Moment bounds for a dimer of edge-sharing t₂g ions with nine electrons

The cluster has six orbitals and nine electrons, with model parameters in eV:
- ions A and B: orbitals xz, yz and xy at ε = 0; U = 1.5, J = 0.3
Each atom has Σ εᵢnᵢ + U Σ nᵢ↑nᵢ↓, plus Kanamori's (U − 5J/2)nᵢnⱼ − 2J Sᵢ·Sⱼ + J(c†ᵢ↑c†ᵢ↓cⱼ↓cⱼ↑ + h.c.) for each pair of its orbitals. The hopping −t Σσ (c†ᵢσ cⱼσ + h.c.) has t = 0.4 for A(xy)–B(xy); t = −0.2 for A(xz)–B(yz) and A(yz)–B(xz).

E(S) is this finite model's lowest energy with total spin S, measured from 14.1 eV, the rounded minimum without hopping. Do high-degree operators on single atoms or bilinears between atoms give the better lower bound?

Bounds are rounded outwards (lower ones down, upper ones up, after a tiny safety margin that can shift even round values). Gaps and percentages come from the printed numbers, and those marked ≤ are rounded up.

Writing n(s) for n electrons with spin s, the interacting atoms have these lowest energies at and near their fillings:
- A and B: 3(1/2) at 2.7; 3(3/2) at 1.8; 4(0) at 5.7; 4(1) at 5.1; 5(1/2) at 9; 6(0) at 13.5

Without hopping, a lowest state has 4(1) on A and 5(1/2) on B, at 5.1 + 9. With it, numerical eigenvectors give E(1/2) ≤ −0.50729 and E(3/2) ≤ −0.65222. For certified lower bounds we minimize ⟨H⟩ over symmetric moments that make ⟨X†Y⟩ positive semidefinite for X and Y in one list for the whole cluster, in a state annihilated by Σnᵢ − 9, by the total Sᶻ − S and S⁺, and by operators that lead to an impossible sector. The list always has 1, c, c† and the bilinears within each atom.

One route adds the bilinears between atoms, which gives the D, Q and G conditions. The other makes each interacting atom's density matrix positive, and adds the spin-½ parts of its cubic operators c†cc and quintic ones c†c†ccc, with adjoints, in which just one orbital, a hopping one, appears an odd number of times. For example, with A's orbitals numbered in order, the commutator of c₁↑ with that atom's energy is 1.5n₁↓c₁↑ + 0.6n₂↑c₁↑ + 0.9n₂↓c₁↑ − 0.3S⁻₂c₁↓ + 0.3c†₁↓c₂↓c₂↑ + 0.6n₃↑c₁↑ + 0.9n₃↓c₁↑ − 0.3S⁻₃c₁↓ + 0.3c†₁↓c₃↓c₃↑. Spin dressing adds Sᶻc↑ + S⁻c↓, with an ion's spin and another atom's hopping electron.

constraints | moments for each S | seconds | E(1/2) ≥ | E(3/2) ≥ | gap/|E(3/2)|
atomic density matrices | 106, 106 | 0.3 | −1.001 | −0.801 | 23%
those + cubic | 216, 216 | 0.7 | −0.799 | −0.6631 | 1.7%
those + cubic + quintic | 1254, 1254 | 45 | −0.765 | −0.65223 | ≤0.01%
DQG | 96, 96 | 0.3 | −0.5534 | −0.6631 | 1.7%
DQG + atomic density matrices | 134, 134 | 0.8 | −0.5509 | −0.6631 | 1.7%
both routes | 1260, 1260 | 55 | −0.5146 | −0.65223 | ≤0.01%
both + spin dressing | 1368, 1368 | 72 | −0.5135 | −0.65223 | ≤0.01%

For the quartet, which hopping takes down to −0.652 eV, the atomic route ends within 0.01 meV, while DQG leaves 10.88 meV. The trial states put the doublet 144.93 meV above the quartet, and the table proves at least 138.72 meV. These are some uncertified optimal moments for S = 3/2, each rounded on its own, where a hop is Σσ (c†c + h.c.).

mean of | first row | with cubic | DQG | last row | trial state, symmetrized
electrons in A(xz) | 1.500 | 1.500 | 1.500 | 1.500 | 1.500
electrons in A(xy) | 1.500 | 1.500 | 1.500 | 1.500 | 1.500
spin squared on A | 1.375 | 1.390 | 1.390 | 1.403 | 1.403
hop A(xz)–B(yz) | −1.000 | −0.848 | −0.848 | −0.870 | −0.870
hop A(xy)–B(xy) | 1.000 | 0.901 | 0.901 | 0.928 | 0.928
spin product of A and B | 0.500 | 0.485 | 0.485 | 0.472 | 0.472

Scaling every hopping changes the comparison as follows.

S | factor | E(S) ≤ | with cubic | gap | DQG | gap
1/2 | 0.25 | −0.0721 | −0.199 | 176% | −0.181 | 151%
1/2 | 0.5 | −0.1722 | −0.398 | 131% | −0.2684 | 56%
1/2 | 2 | −1.3595 | −1.628 | 20% | −1.3708 | 0.83%
1/2 | 4 | −3.2502 | −3.414 | 5.0% | −3.2540 | 0.12%
3/2 | 0.25 | −0.1455 | −0.1643 | 13% | −0.2081 | 43%
3/2 | 0.5 | −0.3053 | −0.3285 | 7.6% | −0.3362 | 10%
3/2 | 2 | −1.3983 | −1.4010 | 0.19% | −1.4010 | 0.19%
3/2 | 4 | −2.95671 | −2.95719 | ≤0.02% | −2.95718 | 0.016%